How a potential on C2 polarizes the rest of 1,4-dichlorobenzene

1,4-Dichlorobenzene, C₆H₄Cl₂, has the SMILES Clc1ccc(Cl)cc1, whose order numbers its heavy atoms. It is held planar, with these (y, z) in Å and their images under y → −y and z → −z: Cl1 (0, −3.11), C2 (0, −1.39), C3 (−1.21, −0.70). Hydrogens lie on the outer bisectors, with C–H = 1.09 Å. Ĥ is the Coulomb Hamiltonian of 10 π electrons (64 more are frozen) in 8 orbitals: π₁² π₂² π₃² π₄² π₅² of Hartree–Fock (RHF) in cc-pVDZ, and the 3 virtual π combinations closest to the STO-3G space. Its rounded integrals define a finite-basis problem, not the continuum one. Energies are in Eh, with totals counted from E(RHF) = −1148.560 Eh. The Fock levels are π₁ −0.568 (17% each on C2 and C5), π₂ −0.518 (37% each on Cl1 and Cl6), π₃ −0.454 (36% each on Cl1 and Cl6), π₄ −0.364, π₅ −0.335 (23% each on C2 and C5), π₆ 0.204 (32% each on C2 and C5), π₇ 0.209 and π₈ 0.431. Percentages are uncertified weights of orbitals on atoms and, below, of vectors in excitations i → a of the RHF determinant (only the largest are listed).

ψ is the lowest of 320 ¹Ag states (in D₂h), with energy E₀. Let O_b be the number of π electrons on atom b, in Löwdin-orthogonalized projections of the valence STO-3G functions. Adding −εO_a to Ĥ, where a is C2, changes ⟨O_b⟩ by εR_b to first order. Bound R_b, first when b is C5. Bounds are rounded outwards. Widths are taken from the printed bounds; other table entries, intermediate steps and diagnostics use unrounded values.

As an exception, the self-response's ratio to the uncoupled one comes from the printed numbers. Its range is rounded outwards.

R_b = 2⟨f|K⁻¹|g⟩, where K = Ĥ − E₀, and f and g are the parts of O_aψ and O_bψ orthogonal to ψ. An untimed diagonalization, then verified, supplies ψ and the gap in K ⪰ Δ for each symmetry in which f has a part:
symmetry | states | lowest state | Δ | f consists of | ‖f‖ | ‖g‖ | ⟨f, g⟩
¹Ag | 319 | 22% π₃ → π₆ | 0.368 | 45% π₁ → π₆ and 30% π₅ → π₈ | 0.4146 | 0.4146 | 0.1719
¹B₁u | 296 | 77% π₅ → π₆ | 0.367 | 46% π₅ → π₆ and 25% π₂ → π₆ | 0.4449 | 0.4449 | −0.1979

For any x and y, with residuals r = f − Kx and s = g − Ky, J = ⟨f, y⟩ + ⟨x, s⟩ is off by ⟨r|K⁻¹|s⟩. As ‖2K⁻¹ − 1/Δ‖ ≤ 1/Δ, R_b lies in 2J + (⟨r, s⟩ ± ‖r‖‖s‖)/Δ, summed over symmetries (Barnsley–Robinson). With x = y = 0 this is (0.1719 ± 0.4146×0.4146)/0.368 + (−0.1979 ± 0.4449×0.4449)/0.367 ≈ [−1.08, 0.94]. Taking x = f/ω, with f's mean excitation energy ω = 0.586 and 0.506, and y likewise, gives −0.1950 + (0.003380 ± 0.05814×0.05814)/0.368 + (−0.01732 ± 0.1316×0.1316)/0.367 ≈ [−0.29, −0.17]. Later rows make J stationary in larger spaces: the span of O_cψ over all atoms c, or excitations of the determinant. Widths are relative to the uncertified R_b = −0.248.
x and y | dimension | ms | 2J | centre shift | ± | R_b | relative width | R_a
x = y = 0 | 0 | 1 | 0 | −0.072 | 1.006 | [−1.08, 0.94] | 815% | [0.00, 2.02]
x ∝ f, y ∝ g | 2 | 2 | −0.195 | −0.038 | 0.056 | [−0.29, −0.17] | 48% | [1.36, 1.49]
span of all O_cψ | 5 | 2 | −0.2107 | −0.0293 | 0.044 | [−0.285, −0.195] | 36% | [1.388, 1.477]
singles | 9 | 2 | −0.218 | −0.041 | 0.333 | [−0.60, 0.08] | 274% | [1.23, 1.91]
up to doubles | 75 | 2 | −0.232 | −0.022 | 0.238 | [−0.50, −0.01] | 198% | [1.30, 1.78]
up to triples | 241 | 3 | −0.2466 | −0.0034 | 0.0136 | [−0.264, −0.236] | 11% | [1.434, 1.462]
up to quadruples | 470 | 4 | −0.2483 | 0.0006 | 0.0057 | [−0.254, −0.241] | 5.2% | [1.437, 1.449]
up to quintuples | 585 | 6 | −0.2480901 | −0.0000001 | 0.0000222 | [−0.248113, −0.248067] | 0.019% | [1.439433, 1.439479]

The 5 vectors made from the correlated ψ give an interval 5.4 times narrower than the 75 excitations of the determinant.

For all atoms, beside the uncertified sum over uncoupled RHF orbitals:
b | bonds from C2 | ⟨f, g⟩ | uncoupled | x ∝ f, y ∝ g | span of all O_cψ | up to quintuples | first of all the trial spaces to fix the sign
C2 | 0 | 0.3698 | 1.424 | [1.36, 1.49] | [1.388, 1.477] | [1.439433, 1.439479] | x ∝ f, y ∝ g
Cl1 | 1 | −0.0223 | −0.016 | [−0.051, −0.020] | [−0.043, −0.020] | [−0.030504, −0.030448] | x ∝ f, y ∝ g
C3, C8 | 1 | −0.1659 | −0.569 | [−0.690, −0.597] | [−0.683, −0.605] | [−0.652541, −0.652526] | x ∝ f, y ∝ g
C4, C7 | 2 | 0.0067 | 0.020 | [0.032, 0.126] | [0.039, 0.118] | [0.087844, 0.087859] | x ∝ f, y ∝ g
C5 | 3 | −0.0261 | −0.282 | [−0.29, −0.17] | [−0.285, −0.195] | [−0.248113, −0.248067] | x ∝ f, y ∝ g
Cl6 | 4 | −0.0031 | −0.028 | [−0.044, −0.012] | [−0.042, −0.019] | [−0.031554, −0.031499] | x ∝ f, y ∝ g

Alternation of the sign with the number of bonds provably fails at Cl6. By the best bounds on R_a, the self-response is 1.01 to 1.02 times the uncoupled one.